A one-dimensional cluster A₂B₂ with contact forces

The real line holds two bosons A of mass 1 and two bosons B of mass 5. H = Σpᵢ²/2mᵢ + Σgᵢⱼδ(xᵢ − xⱼ) over six pairs (ħ = 1), where g(AA) = −1, g(AB) = −2 and g(BB) = −1. Is A₂B₂ stable, and where is the bottom E of its spectrum?

Decimal bounds, including those on the margin of stability, are rounded outwards (lower ones down, upper ones up). Percentages come from the printed bounds.

A pair of reduced mass μ has the cusp exp(−κ|x|), with κ = −μg: κ(AA) = 1 × 1/2 = 1/2, κ(AB) = 2 × 5/6 = 5/3 and κ(BB) = 1 × 5/2 = 5/2. So A₂ is bound at −½ × 1/2 × 1 = −1/4, AB is bound at −½ × 5/3 × 2 = −5/3 and B₂ is bound at −½ × 5/2 × 1 = −5/4.

Hall–Post: the internal kinetic energy is the sum of the pairs' relative ones with weights (mᵢ + mⱼ)/12, and each weight divides that pair's energy. That gives E ≥ −(1/4)/(1/6) − 4 × (5/3)/(1/2) − (5/4)/(5/6) = −49/3 ≥ −16.3334.

Barta: E is at least the least Hψ/ψ of any positive ψ. The product ψ of the six cusps cancels every δ, and decays in each gap at the rate a = Σκ of the pairs spanning it. With vᵢ = −∂ᵢ ln ψ/mᵢ, the four orderings up to reflection have
ordering | a | v | Hψ/ψ = −Σ½mv² | probability
AABB | 23/6, 20/3, 35/6 | −23/6, −17/6, 1/6, 7/6 | −529/72 − 289/72 − 5/72 − 245/72 = −89/6 | 0.3126
ABAB | 23/6, 19/3, 35/6 | −23/6, −1/2, 1/2, 7/6 | −529/72 − 5/8 − 1/8 − 245/72 = −23/2 | 0.3290
ABBA | 23/6, 19/3, 23/6 | −23/6, −1/2, 1/2, 23/6 | −529/72 − 5/8 − 5/8 − 529/72 = −287/18 | 0.2503
BAAB | 35/6, 19/3, 35/6 | −7/6, −1/2, 1/2, 7/6 | −245/72 − 1/8 − 1/8 − 245/72 = −127/18 | 0.1081
The least value, in ABBA, proves E ≥ −287/18 ≥ −15.9445. The probabilities go as 1/Πa, halved for ABBA and BAAB with no separate mirror image, and averaging with their unrounded values gives E ≤ −13.1739.

The v need not be a gradient. Squaring ∂ᵢ + mᵢvᵢ proves E ≥ −max Σ½mv² whenever the separation speeds of two neighbours, before and after their exchange, add up to at least −2g: 2 for AA, 4 for AB and 2 for BB. The optimum rounds to this, with v reversed and negated in mirror images.
ordering | v | Σ½mv²
AABB | −3.66, −2.66, 0.13, 1.13 | 13.4701
ABAB | −3.66, −0.79, 0.42, 1.43 | 13.4585
ABBA | −3.49, −0.5, 0.5, 3.49 | 13.4301
BAAB | −1.63, −0.5, 0.5, 1.63 | 13.5345
In AABB, for instance, AA has 2 × 1 = 2, AB has 2.79 + 1.21 = 4 with ABAB and BB has 2 × 1 = 2. Hence E ≥ −13.5345.

For an upper bound, let the rate in a gap depend freely on the two groups that it separates: a = 3.6 for A–AB₂, 6.4 for B–A₂B, 6.4 for A₂–B₂ and 6.8 for AB–AB.
ordering | probability | v | Σ½mv² | contacts Σga
AABB | 0.3287 | −3.6, −2.8, 0, 1.28 | 14.50 | −3.6 − 12.8 − 6.4 = −22.8
ABAB | 0.3093 | −3.6, −0.64, 0.4, 1.28 | 11.68 | −7.2 − 13.6 − 12.8 = −33.6
ABBA | 0.2750 | −3.6, −0.64, 0.64, 3.6 | 15.01 | −7.2 − 6.8 − 7.2 = −21.2
BAAB | 0.0870 | −1.28, −0.4, 0.4, 1.28 | 8.352 | −12.8 − 6.8 − 12.8 = −32.4
The unrounded entries give E ≤ −13.3050, and sums of 3, 8 and 24 such functions, with identical particles told apart and then symmetrized, give −13.3373, −13.3534 and −13.3565 (0.89 s).

Against E ≤ −13.3565, relative gaps are 22% for Hall–Post, 19% for Barta and 0.77% for the unrounded v, whose bound is −13.4591 (10 ms). Uncertified, the optimum's multipliers (and the trial state) give probability 0.348 (0.336) to AABB, 0.290 (0.306) to ABAB and 0.297 (0.279) to ABBA, the trial state's three likeliest orderings, while ⟨δ⟩ is 1.84 (1.80) for AA, 2.67 (2.63) for AB and 3.75 (3.90) for BB.

The same bound on the fragments gives thresholds of at least −6.4064 for A + AB₂, at least −4.3849 for B + A₂B, −10/3 for AB + AB and −3/2 for A₂ + B₂. So A₂B₂ is stable, by at least 6.9501, or about 52% of |E|.